Laser alignment of aniline at 3 GW/cm²

Treat aniline (SMILES Nc1ccccc1) as a rigid rotor with polarizabilities 15.58, 12.9 and 7.12 Å³ along its principal axes of inertia a, b and c (B3LYP/def2-SVPD), in a linearly polarized, nonresonant laser. With no angular momentum about the polarization, a state is a function of the polarization's direction n = (x, y, z) in that frame. In GHz, with L = −i n×∇ on the unit sphere, rounded rotational constants, a coupling of 0.3163 per Å³·GW/cm² and an isotropic shift dropped,

H = 5.6 L_x² + 2.58 L_y² + 1.77 L_z² − 8.03x² − 5.48y².

Ignoring nuclear spin, bound the ground level E, the distance δ to the lowest level that is odd under n → −n, and the alignment ⟨x²⟩. All claims are about this model, not about experiment.

Bounds, including derived ones, are rounded outwards (lower ones down, upper ones up). Percentages come from the printed numbers.

Write X = x², Y = y² and Z = z², so that X + Y + Z = 1. Since ‖(iL_x − w·yz)ψ‖² ≥ 0, L_x² ≥ w(Z − Y) − w²YZ for any real w, and cyclically for the other axes. The choices w = (−0.308, 0.93, −0.62) give

5.6 L_x² ≥ −1.7248(Z − Y) − 0.5312384YZ,
2.58 L_y² ≥ 2.3994(X − Z) − 2.231442ZX,
1.77 L_z² ≥ −1.0974(Y − X) − 0.680388XY,

so H ≥ U ≈ −4.5332X − 4.8526Y − 4.1242Z − 0.5312YZ − 2.2314ZX − 0.6804XY. A quadratic on a triangle is lowest at a corner, or at a stationary point of an edge or of the inside. The corners give −4.5332, −4.8526 and −4.1242, and the stationary points −4.9053 at (0.592, 0, 0.408), −4.9005 at (0.265, 0.735, 0) and −4.9095 at (0.45, 0.304, 0.246). Hence E ≥ −4.910, where the potential alone gives −8.03.

The table shows what each square is worth, with the other w's optimized again. If the w's add to zero, U is the local energy of the exponential of a quadratic form, as in Barta's method. Slack is the distance to the best upper bound below, −4.75202112, relative to the zero-point energy 3.28.

choice | bound | slack
all three free | −4.910 | 4.8%
sum zero: (−0.308, 0.93, −0.622) | −4.910 | 4.8%
without 5.6 L_x² | −5.303 | 17%
without 2.58 L_y² | −5.531 | 24%
without 1.77 L_z² | −5.238 | 15%

Here the third free parameter gains almost nothing over Barta's form.

From above, a constant has energy −13.51/3, so E ≤ −4.503, too high by 7.6% of the zero-point energy. To converge, keep the spherical harmonics of one parity up to degree J (Ritz's upper bound), and among the rest replace the potential by −8.03. That lowers H and leaves only degree J + 2 coupled, while higher degrees lie above 1.77(J + 4)(J + 5) − 8.03.

J (even, odd) | E | odd level | δ | time
0, 1 | [−4.82, −4.50] | [−1.68, −1.56] | [2.82, 3.26] | 10 ms
2, 3 | [−4.75209, −4.75113] | [−1.66265, −1.66248] | [3.0884, 3.0897] | 10 ms
4, 5 | [−4.75202165, −4.75202112] | [−1.662633506, −1.662633458] | [3.08938, 3.08939] | 10 ms

This passes the three squares at J = 0. Without the laser δ would be 4.35, so it is now 0.71 of that. E is concave in the coefficient 8.03 of −x², with slope −⟨x²⟩. It is at least −4.71951 at 7.95 and −4.78465 at 8.11, and at most −4.75202 midway. So (−4.71951 + 4.75202)/0.08 ≤ ⟨x²⟩ ≤ (−4.75202 + 4.78465)/0.08, and the a axis of aniline has 0.4063 ≤ ⟨x²⟩ ≤ 0.4079. The last Ritz state has means (0.407, 0.316, 0.277) for (X, Y, Z), uncertified.

Gaps and ratios use the printed bounds unless stated. Intermediate decimals and uncertified values are each rounded from full precision.